One electron in NH₃⁹⁺, with neighbouring nuclei 0.5 bohr apart

Nuclei of charges 7, 1, 1 and 1 are fixed with the last three 0.5 bohr from the first, along x, −x and y. In atomic units and in the continuum, an electron has h = −∇²/2 − Σ Zₖ/rₖ. Bound its lowest level E.

Final and intermediate bounds are rounded outwards (lower ones down, upper ones up), with their coefficients rounded in the safe direction and distances between nuclei down. Gaps come from the printed bounds.

1. The united atom. With kinetic shares 7/10, 1/10, 1/10, 1/10, h is an average of atoms of charge 10, so E ≥ −10²/2 = −50.

2. One function on each nucleus. With K = (κ² − ∇²)/2, each 1/rₖ is K/κ on e^(−κrₖ) and at most K/(2κ) on its K-orthogonal complement (Coulomb Sturmians). In K's inner product their normalized overlap is S = (1 + κd)e^(−κd) at distance d. So h's nth level is at least −κ²/2 if Σ Zₖ + λₙ ≤ 2κ, where λₙ is the nth largest eigenvalue of SₖₗZₗ.
At κ = 8.52, S is at most 0.0743 (d = 0.5), 0.0170 (d = 0.5√2) and 0.0019 (d = 1), and λ₁ is at most the largest row sum with the weights 1, 0.087, 0.087, 0.087:
nucleus 1: 7 + 0.261·0.0743 ≤ 7.020
nuclei 2 and 3: 1 + (7·0.0743 + 0.087·0.0170 + 0.087·0.0019)/0.087 ≤ 6.998
nucleus 4: 1 + (7·0.0743 + 0.174·0.0170)/0.087 ≤ 7.013
As 10 + 7.020 ≤ 2·8.52, E ≥ −8.52²/2 ≥ −36.30.

3. A ball around each nucleus. For any vector field F, −∇² ≥ div F − F². Take F outward, of size Z(1 − x²) with x = r/a, in disjoint balls of radius a, and zero outside. In a ball that leaves the potential −W, with W ≤ Z²(1 − x²)²/2 + 2Zx/a + Σ Zₖ/(dₖ − ax), summed over the other nuclei at distances dₖ. That sum is convex, so it lies below its chord. The resulting quartic is convex for x ≥ 0.6, and below that x² − x⁴/2 ≥ 0.82x². Outside the balls the attraction is harmonic, so it peaks on a surface, where it's below W. Hence E ≥ −max W.
Nucleus 1, a = 0.35: the chord runs from 3/0.5 = 6 to 3/0.15 = 20, so
W ≤ 30.5 + 54x − 49x² + 49x⁴/2 ≤ max(30.5 + 0.6·54 − 0.36·40.18, 60) = 60.
Nuclei 2 and 3, a = 0.15: the chord runs from 7/0.5 + 1/0.7071 + 1 ≤ 16.42 to 7/0.35 + 1/0.5571 + 1/0.85 ≤ 22.98, so
W ≤ 16.92 + 19.90x − x² + x⁴/2 ≤ max(16.92 + 0.6·19.90 − 0.36·0.82, 36.32) = 36.32.
Nucleus 4, a = 0.15: the chord runs from 7/0.5 + 2/0.7071 ≤ 16.83 to 7/0.35 + 2/0.5571 ≤ 23.60, so
W ≤ 17.33 + 20.11x − x² + x⁴/2 ≤ max(17.33 + 0.6·20.11 − 0.36·0.82, 36.94) = 36.94.
So E ≥ −60.

4. A trial state. Put e^(−s) at nucleus 1, with s = 7r. Its kinetic energy is (1/2)·7², and its potential is 7·v(s), with v = 1/s − (1/s + 1)e^(−2s).
Charge 7 at the centre: v = 1.
Charge 3 at distance 0.5: s = 3.5 and v ≥ 0.28454.
So E ≤ (1/2)·7² − 7·(7 + 3·0.28454) ≤ −30.47.

Result: −36.30 ≤ E ≤ −30.47. Relative to the trial state's total binding, 30.47, the gaps are 64.1% (united atom), 19.1% (Sturmians) and 96.9% (balls). The nuclei repel by 21/0.5 + 2/(0.5√2) + 1 ≥ 45.82, so the total is at least 9.52, above the −49/2 of separated nuclei.

Second case. Nuclei of charges 7, 1, 1 and 1 are fixed with the last three 0.8 bohr from the first, along x, −x and y.

1. The united atom. As in the last case.

2. One function on each nucleus.
At κ = 8.52, S is at most 0.0086 (d = 0.8), 0.0007 (d = 0.8√2) and 0.0001 (d = 1.6), and λ₁ is at most the largest row sum with the weights 1, 0.01, 0.01, 0.01:
nucleus 1: 7 + 0.03·0.0086 ≤ 7.001
nuclei 2 and 3: 1 + (7·0.0086 + 0.01·0.0007 + 0.01·0.0001)/0.01 ≤ 7.021
nucleus 4: 1 + (7·0.0086 + 0.02·0.0007)/0.01 ≤ 7.022
As 10 + 7.022 ≤ 2·8.52, E ≥ −8.52²/2 ≥ −36.30.

3. A ball around each nucleus.
Nucleus 1, a = 0.56: the chord runs from 3/0.8 = 3.75 to 3/0.24 = 12.5, so
W ≤ 28.25 + 33.75x − 49x² + 49x⁴/2 ≤ max(28.25 + 33.75²/(4·40.18), 37.5) = 37.5.
Nuclei 2 and 3, a = 0.24: the chord runs from 7/0.8 + 1/1.131 + 1/1.6 ≤ 10.26 to 7/0.56 + 1/0.891 + 1/1.36 ≤ 14.36, so
W ≤ 10.76 + 12.44x − x² + x⁴/2 ≤ max(10.76 + 0.6·12.44 − 0.36·0.82, 22.7) = 22.7.
Nucleus 4, a = 0.24: the chord runs from 7/0.8 + 2/1.131 ≤ 10.52 to 7/0.56 + 2/0.891 ≤ 14.75, so
W ≤ 11.02 + 12.57x − x² + x⁴/2 ≤ max(11.02 + 0.6·12.57 − 0.36·0.82, 23.09) = 23.09.
So E ≥ −37.5.

4. A trial state. Put e^(−s) at nucleus 1, with s = 7r. Its kinetic energy is (1/2)·7², and its potential is 7·v(s), with v = 1/s − (1/s + 1)e^(−2s).
Charge 7 at the centre: v = 1.
Charge 3 at distance 0.8: s = 5.6 and v ≥ 0.17855.
So E ≤ (1/2)·7² − 7·(7 + 3·0.17855) ≤ −28.24.

Result: −36.30 ≤ E ≤ −28.24. Relative to the trial state's total binding, 28.24, the gaps are 77.1% (united atom), 28.5% (Sturmians) and 32.8% (balls). The nuclei repel by 21/0.8 + 2/(0.8√2) + 1/1.6 ≥ 28.64, so the total is at least −7.66, above the −49/2 of separated nuclei.

Third case. Nuclei of charges 7, 1, 1 and 1 are fixed with the last three 1.2 bohr from the first, along x, −x and y.

1. The united atom. As in the last case.

2. A ball around each nucleus.
Nucleus 1, a = 0.84: the chord runs from 3/1.2 = 2.5 to 3/0.36 ≤ 8.334, so
W ≤ 27 + 22.51x − 49x² + 49x⁴/2 ≤ max(27 + 22.51²/(4·40.18), 25.01) ≤ 30.16.
Nuclei 2 and 3, a = 0.36: the chord runs from 7/1.2 + 1/1.697 + 1/2.4 ≤ 6.840 to 7/0.84 + 1/1.337 + 1/2.04 ≤ 9.572, so
W ≤ 7.34 + 8.288x − x² + x⁴/2 ≤ max(7.34 + 0.6·8.288 − 0.36·0.82, 15.128) ≤ 15.13.
Nucleus 4, a = 0.36: the chord runs from 7/1.2 + 2/1.697 ≤ 7.012 to 7/0.84 + 2/1.337 ≤ 9.830, so
W ≤ 7.512 + 8.374x − x² + x⁴/2 ≤ max(7.512 + 0.6·8.374 − 0.36·0.82, 15.386) ≤ 15.39.
So E ≥ −30.16.

3. A trial state. Put e^(−s) at nucleus 1, with s = 7r. Its kinetic energy is (1/2)·7², and its potential is 7·v(s), with v = 1/s − (1/s + 1)e^(−2s).
Charge 7 at the centre: v = 1.
Charge 3 at distance 1.2: s = 8.4 and v ≥ 0.11904.
So E ≤ (1/2)·7² − 7·(7 + 3·0.11904) ≤ −26.99.

Result: −30.16 ≤ E ≤ −26.99. Relative to the trial state's total binding, 26.99, the gaps are 85.3% (united atom) and 11.7% (balls). The nuclei repel by 21/1.2 + 2/(1.2√2) + 1/2.4 ≥ 19.09, so the total is at least −11.07, above the −49/2 of separated nuclei.